Anticommuting sets for a compass model in a field on an infinite chain of corner-sharing squares

Each site has a spin ½ with Pauli matrices X, Y, Z, and a string is a product of these. H is the sum of h over all shifts of the site numbers by multiples of 3. Enclose the ground-state energy per cell, e₀, for
  (a) h = −Z₁Z₂ − X₁X₃ + X₂X₄ + Y₃Y₄ − X₁ − X₂ − X₃ − 2Z₁ − Z₂ − Z₃
  (b) h = −2Y₁Y₂ − 2X₁X₃ − 2X₂X₄ − 2Z₃Z₄ − 2X₁ − X₂ − X₃
  (c) h = 3X₁X₂ − 3X₁X₃ − 3Y₂Y₄ + Z₃Z₄ − X₁ − X₂ − X₃ − Z₁ − 2Z₂ − 2Z₃

Bounds are rounded outwards (lower ones down, upper ones up). Percentages come from the rounded numbers as printed.

(a) Giving each term its own lowest eigenvalue, e₀ ≥ −11. After averaging the state over shifts, a string and its shifts have the same mean. These terms anticommute:
  Z₁Z₂ with X₁X₃, X₂X₄, X₁, X₂
  X₁X₃ with Y₃Y₄, Z₁, Z₃
  X₂X₄ with Y₃Y₄, Z₂, Z₄Z₅, Z₄
  Y₃Y₄ with X₃, Z₃, Z₄Z₅, X₄X₆, X₄, Z₄
  X₁ with Z₁
  X₂ with Z₂
  X₃ with Z₃
A sum Σ aP of mutually anticommuting strings squares to Σ a², so it is at least −√(Σ a²). Splitting the terms into such groups,
  −X₂ − Z₂ ≥ −√(1 + 1) = −√2
  −Z₁Z₂ − X₁X₃ ≥ −√(1 + 1) = −√2
  −X₃ − Z₃ ≥ −√(1 + 1) = −√2
  X₂X₄ − 2Z₄ + Y₃Y₄ ≥ −√(1 + 4 + 1) = −√6
  −X₁ ≥ −1
and e₀ ≥ −1 − 3√2 − √6 ≥ −7.6922.

Putting a = ⟨P⟩ gives Σ⟨P⟩² ≤ 1 on any such set. These inequalities can be added with weights, even where the sets overlap. The weighted sets
  1 × {X₂, Z₂}
  1 × {X₂X₄, Y₃Y₄, Z₄}
  1 × {Y₃Y₄, X₃, Z₃}
  1 × {Y₃Y₄, X₄, Z₄}
  1 × {Y₃Y₄, Z₄Z₅, X₄X₆}
add up to ⟨Z₁Z₂⟩² + ⟨X₁X₃⟩² + ⟨X₂X₄⟩² + 4⟨Y₃Y₄⟩² + ⟨X₁⟩² + ⟨X₂⟩² + ⟨X₃⟩² + 2⟨Z₁⟩² + ⟨Z₂⟩² + ⟨Z₃⟩² ≤ 5. By Cauchy–Schwarz, with each squared coupling divided by its coefficient in that sum,
  ⟨h⟩² ≤ 5·(1 + 1 + 1 + 1/4 + 1 + 1 + 1 + 4/2 + 1 + 1) = 205/4,
so e₀ ≥ −√205/2 ≥ −7.1590.

For an upper bound, take these blocks side by side (unnormalized, with Z = 1 on ↑), repeated every three sites:
  6|↑⟩ + |↓⟩ on site 2, with ⟨X₂⟩ = 12/37, ⟨Z₂⟩ = 35/37
  4|↑↑⟩ + |↑↓⟩ + 2|↓↑⟩ + |↓↓⟩ on sites 3 and 4, with ⟨X₃⟩ = ⟨Z₄⟩ = 9/11, ⟨Z₃⟩ = ⟨X₄⟩ = 6/11, ⟨Y₃Y₄⟩ = −2/11
A term's mean is the product of its parts' means in the blocks. This gives ⟨h⟩ = −(9/11)·(35/37) − (6/11)·(9/11) + (12/37)·(6/11) − 2/11 − 6/11 − 12/37 − 9/11 − 2·(9/11) − 35/37 − 6/11 ≤ −6.0408.

Hence −7.1590 ≤ e₀ ≤ −6.0408, a gap of 19% of the trial energy's depth below the spectrum's mean (at 0). A ring of 12 sites gives −6.168 (uncertified).

(b) Term by term, e₀ ≥ −12. These terms anticommute:
  Y₁Y₂ with X₁X₃, X₂X₄, X₁, X₂
  X₁X₃ with Z₃Z₄
  X₂X₄ with Z₃Z₄, Y₄Y₅
  Z₃Z₄ with X₃, Y₄Y₅, X₄X₆, X₄
Grouping the terms,
  −2X₂X₄ − 2Z₃Z₄ − 2Y₄Y₅ ≥ −√(4 + 4 + 4) = −2√3
  −2X₁ − X₂ − X₃ − 2X₁X₃ ≥ −6 (term by term)
and e₀ ≥ −6 − 2√3 ≥ −9.4642.

The weighted sets
  1 × {Y₁Y₂, X₂}
  1 × {Z₃Z₄, X₃}
  2 × {X₂X₄, Z₃Z₄, Y₄Y₅}
  2 × {Z₃Z₄, Y₄Y₅, X₄}
  2 × {Z₃Z₄, Y₄Y₅, X₄X₆}
add up to 7⟨Y₁Y₂⟩² + 2⟨X₁X₃⟩² + 2⟨X₂X₄⟩² + 7⟨Z₃Z₄⟩² + 2⟨X₁⟩² + ⟨X₂⟩² + ⟨X₃⟩² ≤ 8. By Cauchy–Schwarz,
  ⟨h⟩² ≤ 8·(4/7 + 4/2 + 4/2 + 4/7 + 4/2 + 1 + 1) = 512/7,
so e₀ ≥ −16√14/7 ≥ −8.5524.

For an upper bound, start from the state with X₁ = X₂ = X₃ = 1, repeated every three sites. With c = cos θ and s = sin θ, U = exp(iθG/2) has U†PU = cP + i·sPG if P anticommutes with G. Apply U, with all its repeats, in turn for
  G = Z₁Y₂, c₁ = 40/41, s₁ = −9/41
  G = Z₃Y₄, c₂ = 40/41, s₂ = 9/41
Only products of the fixed strings have nonzero means in the starting state, so ⟨Y₁Y₂⟩ = −s₁ = 9/41, ⟨X₁X₃⟩ = c₁c₂² = 64000/68921, ⟨X₂X₄⟩ = c₁²c₂ = 64000/68921, ⟨Z₃Z₄⟩ = c₁s₂ = 360/1681, ⟨X₁⟩ = c₁c₂ = 1600/1681, ⟨X₂⟩ = c₁ = 40/41, ⟨X₃⟩ = c₂ = 40/41. This gives ⟨h⟩ = −2·(9/41) − 2·(64000/68921) − 2·(64000/68921) − 2·(360/1681) − 2·(1600/1681) − 40/41 − 40/41 ≤ −8.4365.

Hence −8.5524 ≤ e₀ ≤ −8.4365, a gap of 1.4% of the trial energy's depth below the spectrum's mean (at 0). A ring of 12 sites gives −8.441.

(c) Term by term, e₀ ≥ −18. These terms anticommute:
  X₁X₂ with Y₂Y₄, Z₁, Z₂
  X₁X₃ with Z₃Z₄, Z₁, Z₃
  Y₂Y₄ with Z₃Z₄, X₂, Z₂, X₄X₅, X₄X₆, X₄, Z₄
  Z₃Z₄ with X₃, X₄X₅, X₄X₆, X₄
  X₁ with Z₁
  X₂ with Z₂
  X₃ with Z₃
Grouping the terms,
  −X₁ − Z₁ ≥ −√(1 + 1) = −√2
  3X₁X₂ − 2Z₂ − 3Y₂Y₄ ≥ −√(9 + 4 + 9) = −√22
  −X₃ + Z₃Z₄ ≥ −√(1 + 1) = −√2
  −3X₁X₃ − 2Z₃ ≥ −√(9 + 4) = −√13
  −X₂ ≥ −1
and e₀ ≥ −1 − 2√2 − √13 − √22 ≥ −12.1244.

The weighted sets
  2 × {X₃, Z₃}
  3 × {X₁X₃, Z₃}
  4 × {X₁X₂, Y₂Y₄, Z₂}
  2 × {Y₂Y₄, X₂, Z₂}
  2 × {Y₂Y₄, X₄, Z₄}
  2 × {Y₂Y₄, Z₃Z₄, X₄X₅}
  2 × {Y₂Y₄, Z₃Z₄, X₄X₆}
  1 × {Y₂Y₄, X₄X₆, Z₄}
add up to 6⟨X₁X₂⟩² + 6⟨X₁X₃⟩² + 13⟨Y₂Y₄⟩² + 4⟨Z₃Z₄⟩² + 2⟨X₁⟩² + 2⟨X₂⟩² + 2⟨X₃⟩² + 3⟨Z₁⟩² + 6⟨Z₂⟩² + 5⟨Z₃⟩² ≤ 18. By Cauchy–Schwarz,
  ⟨h⟩² ≤ 18·(9/6 + 9/6 + 9/13 + 1/4 + 1/2 + 1/2 + 1/2 + 1/3 + 4/6 + 4/5) = 16947/130,
so e₀ ≥ −11.4176.

For an upper bound, take the state, repeated every three sites:
  6|↑↑↑⟩ + 4|↑↑↓⟩ + 5|↑↓↑⟩ + 3|↑↓↓⟩ − |↓↑↑⟩ − |↓↑↓⟩ − 3|↓↓↑⟩ − 2|↓↓↓⟩ on sites 2, 4 and 6, with ⟨X₂⟩ = −62/101, ⟨Z₂⟩ = 71/101, ⟨X₄⟩ = 94/101, ⟨Z₄⟩ = 7/101, ⟨X₆⟩ = 92/101, ⟨Z₆⟩ = 41/101, ⟨Y₂Y₄⟩ = 36/101, ⟨X₄X₆⟩ = 86/101
This gives ⟨h⟩ = 3·(94/101)·(−62/101) − 3·(86/101) − 3·(36/101) + (41/101)·(7/101) − 94/101 + 62/101 − 92/101 − 7/101 − 2·(71/101) − 2·(41/101) ≤ −8.8244.

Hence −11.4176 ≤ e₀ ≤ −8.8244, a gap of 29% of the trial energy's depth below the spectrum's mean (at 0). A ring of 12 sites gives −8.954.